Ground-state bootstrap of a loop of three Josephson junctions

Superconducting islands 1 and 2 and the ground, 0, are joined by the junctions 1–0, 1–2 (area 0.5, flux phase π) and 2–0 (area 0.75). A junction of the default area, 1, has capacitance C and Josephson energy 4, in units of e²/2C. H = 4nᵀc⁻¹n + V, where c is the capacitance matrix in units of C, nⱼ = −i ∂/∂φⱼ counts Cooper pairs, with no cut-off, and
  V = −4 cos φ₁ − 3 cos φ₂ + 2 cos(φ₁ − φ₂).
Bound the ground energy E₀ on both sides.

Bounds, including derived ones, are rounded outwards (lower ones down, upper ones up). Gaps and growth factors come from the printed numbers.

Here c = [1.5, −0.5; −0.5, 1.25], so the charging energy is (40n₁² + 32n₁n₂ + 48n₂²)/13. The ground state is invariant under (φ₁, φ₂) → (−φ₁, −φ₂). For an angle θ, write i[H, θ] = 2κm with [θ, m] = i, and V′ = i[m, V]. The stationarity of m sin tθ is the recursion 2κt⟨m cos tθ m⟩ = ⟨V′ sin tθ⟩ − ½κt³⟨cos tθ⟩. For instance, at t = 1:
  θ = φ₁: κ = 40/13, m = n₁ + 0.4n₂, V′ = 4 sin φ₁ + 1.2 sin φ₂ − 1.2 sin(φ₁ − φ₂)
    ⟨m cos θ m⟩ = (130 − 100⟨cos φ₁⟩ − 39⟨cos φ₂⟩ − 130⟨cos 2φ₁⟩ − 39⟨cos(φ₁ + φ₂)⟩ + 39⟨cos(φ₁ − φ₂)⟩ + 39⟨cos(2φ₁ − φ₂)⟩)/400
  θ = φ₁ − φ₂: κ = 56/13, m = (3n₁ − 4n₂)/7, V′ = (12 sin φ₁ − 12 sin φ₂ − 14 sin(φ₁ − φ₂))/7
    ⟨m cos θ m⟩ = (−91 + 78⟨cos φ₁⟩ + 78⟨cos φ₂⟩ − 196⟨cos(φ₁ − φ₂)⟩ − 78⟨cos(2φ₁ − φ₂)⟩ − 78⟨cos(φ₁ − 2φ₂)⟩ + 91⟨cos(2φ₁ − 2φ₂)⟩)/784
  θ = φ₂: κ = 48/13, m = (n₁ + 3n₂)/3, V′ = (4 sin φ₁ + 9 sin φ₂ + 4 sin(φ₁ − φ₂))/3
    ⟨m cos θ m⟩ = (117 − 52⟨cos φ₁⟩ − 144⟨cos φ₂⟩ − 52⟨cos(φ₁ + φ₂)⟩ + 52⟨cos(φ₁ − φ₂)⟩ − 117⟨cos 2φ₂⟩ + 52⟨cos(φ₁ − 2φ₂)⟩)/576

For a real periodic F, H is the local energy ε = (H exp F)/exp F plus a positive form in the operators ∂ⱼ − ∂ⱼF. Take
  F = 0.63 cos φ₁ + 0.43 cos φ₂ − 0.21 cos(φ₁ − φ₂)
  ∂₁F = −0.63 sin φ₁ + 0.21 sin(φ₁ − φ₂)
  ∂₂F = −0.43 sin φ₂ − 0.21 sin(φ₁ − φ₂)
  ε = (−34026 − 59776 cos φ₁ − 37962 cos φ₂ + 19845 cos 2φ₁ + 10836 cos(φ₁ + φ₂) + 24764 cos(φ₁ − φ₂) + 11094 cos 2φ₂ − 7938 cos(2φ₁ − φ₂) − 7224 cos(φ₁ − 2φ₂) + 3087 cos(2φ₁ − 2φ₂))/32500
A sum of squares proves ε ≥ −2.67, so E₀ ≥ −2.67. With more harmonics,
  F = 0.77 cos φ₁ + 0.5 cos φ₂ − 0.03 cos 2φ₁ − 0.01 cos(φ₁ + φ₂) − 0.21 cos(φ₁ − φ₂) − 0.02 cos 2φ₂
  ε = (−48023 − 39180 cos φ₁ − 24320 cos φ₂ + 17603 cos 2φ₁ + 10972 cos(φ₁ + φ₂) + 20052 cos(φ₁ − φ₂) + 5442 cos 2φ₂ − 4620 cos 3φ₁ − 2278 cos(2φ₁ + φ₂) − 8502 cos(2φ₁ − φ₂) − 2032 cos(φ₁ + 2φ₂) − 7168 cos(φ₁ − 2φ₂) − 2400 cos 3φ₂ + 180 cos 4φ₁ + 84 cos(3φ₁ + φ₂) + 756 cos(3φ₁ − φ₂) + 111 cos(2φ₁ + 2φ₂) + 2991 cos(2φ₁ − 2φ₂) + 64 cos(φ₁ + 3φ₂) + 672 cos(φ₁ − 3φ₂) + 96 cos 4φ₂)/32500
Now ε ≥ −2.45, so E₀ ≥ −2.45.

At level L, an operator O combines products of up to L of V's exponentials, and of up to L − 1 with one nⱼ. Every state has ⟨O†O⟩ ≥ 0, and the ground state is stationary and has ⟨O†[H, O]⟩ ≥ 0 too. The least and greatest ⟨H⟩ that they allow bound E₀, by exactly checked semidefinite duals. The gap is from the lower bound to the best trial energy, relative to the energy gained from V, −E₀ ≈ 2.21.

L | operators | lower, from ⟨O†O⟩ alone | lower | upper | gap | seconds
1 | 9 | −2.73 | −2.48 | none | 0.12 | 0.05
2 | 33 | −2.243 | −2.2079 | −0.90 | 9.6×10⁻⁴ | 0.2
3 | 75 | −2.2097 | −2.2057842 | −1.51 | 1.7×10⁻⁶ | 5

Trial states give E₀ ≤ −2.121 (a product state) and E₀ ≤ −2.2057804 (all |nⱼ| ≤ 15). The bootstrap's upper bound can't pass about −1.72, the ground energy with n shifted by (0.5, 0.5), whose commutators are the same. With constraints left out at level 2:

restriction | lower | distance from the best trial energy grows by
only multiples of one term's angle | −2.2108 | ×2.4
⟨O†[H, O]⟩ ≥ 0 only at level 1, stationarity kept | −2.239 | ×16
no product of two exponentials | −2.259 | ×25
no new operator uses φ₁ − φ₂ | −2.218 | ×5.8
no new operator uses φ₂ | −2.243 | ×18

The constraints bound other means too. The last two columns are uncertified.

mean of | certified at level 2, with ⟨H⟩ ≤ the trial energy | an optimum of ⟨O†O⟩ ≥ 0 at level 1 | product state
cos φ₁ | [0.583, 0.608] | 0.61 | 0.62
cos(φ₁ − φ₂) | [0.086, 0.112] | 0.074 | 0.25
cos φ₂ | [0.347, 0.376] | 0.44 | 0.40
n₁² | [0.226, 0.249] | 0.18 | 0.24
n₁n₂ | [0.0069, 0.0096] | 0.0078 | 0 within 10⁻⁴
n₂² | [0.078, 0.091] | 0.087 | 0.088

The mean of 2 cos(φ₁ − φ₂) is provably positive, so that term is frustrated. O = −sin φ₁ + sin φ₂ − 0.7 sin(φ₁ − φ₂) has zero mean, ⟨O[H, O]⟩ ≤ 5.779 and ⟨O²⟩ ≥ 1.985, so E₁ − E₀ ≤ 2.912 (diagonalization gives 2.642). With a flux phase of 0 on junction 1–2 instead, level 2 and a trial state put E₀ in [−3.8811, −3.8710], lower by at least 1.66. With a flux phase of π/2 on junction 1–2 instead, level 2 and a trial state put E₀ in [−3.2158, −3.2094], lower by at least 1.00. Second-order perturbation theory gives −4.28, which is provably too low. The harmonic approximation min V + ½Σω, with min V ≈ −5.083 and ω ≈ 2.13, 5.24, gives −1.398, which is provably too high.